The transverse-field Ising model on a polyhedron of 20 triangles and 3 quadrilaterals, at Γ = 3

With Pauli matrices on 15 sites, H = C − Γ Σ Xᵢ and C = Σ J ZᵢZⱼ over 36 bonds:
J = 1 on the path 1–2–…–15, 1–4, 1–5, 2–5, 2–7, 2–14, 2–15, 3–15, 4–9, 4–12, 4–15, 5–7, 5–9, 6–9, 7–10, 7–14, 8–10, 9–12, 10–12, 10–14, 11–14, 12–15, 13–15
Bound the lowest energy E₀.

Bounds are rounded outwards (lower ones down, upper ones up), and the values g(b) are rounded down before they are summed. Errors come from the printed bounds.

C is least, −16, in 24 configurations, such as {2,4,6,8,10,11,13} down, which frustrates 1–5, 3–15, 5–7, 5–9, 7–14, 8–10, 9–12, 10–11, 12–15, 14–15. So −16 − 15×3 = −61 ≤ E₀ ≤ −45, the energy with every X = 1. Give each site half of its bonds' energy, of size at most ½Σ|J|. Xᵢ anticommutes with that, so E₀ ≥ −6×√(3² + 1.5²) − 9×√(3² + 3²) ≥ −58.309. That ignores frustration. Sharing out only 0.6C, and bounding the rest by C's minimum, E₀ ≥ −0.4×16 − 6×√(3² + 0.9²) − 9×√(3² + 1.8²) ≥ −56.680.

No off-diagonal element is positive, so E₀ ≥ min Hψ/ψ over configurations, for any ψ > 0 (Barta). Take ψ = r^(C/2) with r = 0.876. If flipping site i raises C by 2bᵢ, then Hψ/ψ = Σ g(bᵢ) with g(b) = −b/2 − 3×0.876ᵇ, which is at least −4.356 at b = 6, −3.767 at 4, −3.517 at 3, −3.303 at 2, −3.128 at 1, −3 at 0, −2.925 at −1, −2.91 at −2, −2.963 at −3, −3.095 at −4, −3.639 at −6. The worst configuration at 7 of the 23 values of C:
C | configurations | down spins of the worst | Hψ/ψ
−16 | 24 | {2,4,6,8,10,11,13} | 2g(6) + 2g(3) + 5g(2) + 4g(1) + 2g(0) ≥ −50.773
−14 | 120 | {2,4,6,8,10,13} | 2g(6) + g(4) + 2g(3) + 2g(2) + 3g(1) + 4g(0) + g(−1) ≥ −50.428
−12 | 374 | {2,4,6,10,13} | 3g(6) + 2g(3) + 2g(1) + 6g(0) + 2g(−1) ≥ −50.208
−2 | 4668 | {1,3,5,8,12} | g(6) + g(4) + 2g(3) + g(2) + g(1) + 2g(0) + 3g(−1) + 3g(−2) + g(−6) ≥ −48.732
6 | 2216 | {2,4,6} | 2g(6) + g(3) + 2g(1) + g(0) + 3g(−2) + 3g(−3) + 2g(−4) + g(−6) ≥ −48.933
14 | 312 | {1,3,5,6} | g(3) + g(2) + 2g(1) + 2g(0) + 2g(−2) + 3g(−3) + g(−4) + 3g(−6) ≥ −47.797
36 | 2 | {} | 6g(−3) + 9g(−6) ≥ −50.529
The other 16 values of C give at least −49.604, so Barta's bound is E₀ ≥ −50.773.

The eigenvector certifies −47.51324 ≤ E₀ ≤ −47.51323. It has mean X ≈ 0.95, and weight ≈ 0.0091 on the 24 minima of C. Optimized Barta and Rayleigh bounds, with sizes counted after symmetry, and errors from that upper end relative to the 2.51323 that it gains below −45:
  log ψ ∝ C (1 parameter): −50.738 (128%) and −47.454 (2.4%)
  a weight per bond (4 parameters, 0.1 s): −50.168 (106%) and −47.461 (2.1%)
  + ZᵢZⱼ at distance 2 (13 parameters, 0.3 s): −47.935 (17%) and −47.5114 (0.073%)
  + all ZᵢZⱼ (16 parameters, 0.2 s): −47.831 (13%) and −47.5125 (0.029%)
  + any function of each bᵢ (25 parameters, 0.6 s): −47.614 (4.0%) and −47.5130 (<0.01%)
Minimizing ⟨H⟩ subject only to ⟨O†O⟩ ≥ 0 needs no enumeration. It gives −47.629 (4.6%; 51 moments) with O spanned by 1 and single Paulis, −47.629 (4.6%; 141 moments, 0.1 s) with bond ZZ too and −47.5181 (0.19%; 1150 moments, 5 s) with all bond strings.

The two simple lower bounds at other fields, each retuned, with wC shared out among the sites and the rest bounded by C's minimum:
Γ | w | anticommutation ≥ | r | Barta ≥ | E₀ ≤
0.25 | 0.05 | −19.39 | 0.603 | −17.70 | −16.72
1 | 0.2 | −29.56 | 0.7582 | −25.16 | −21.80
10 | 1 | −154.64 | 0.9543 | −152.21 | −150.83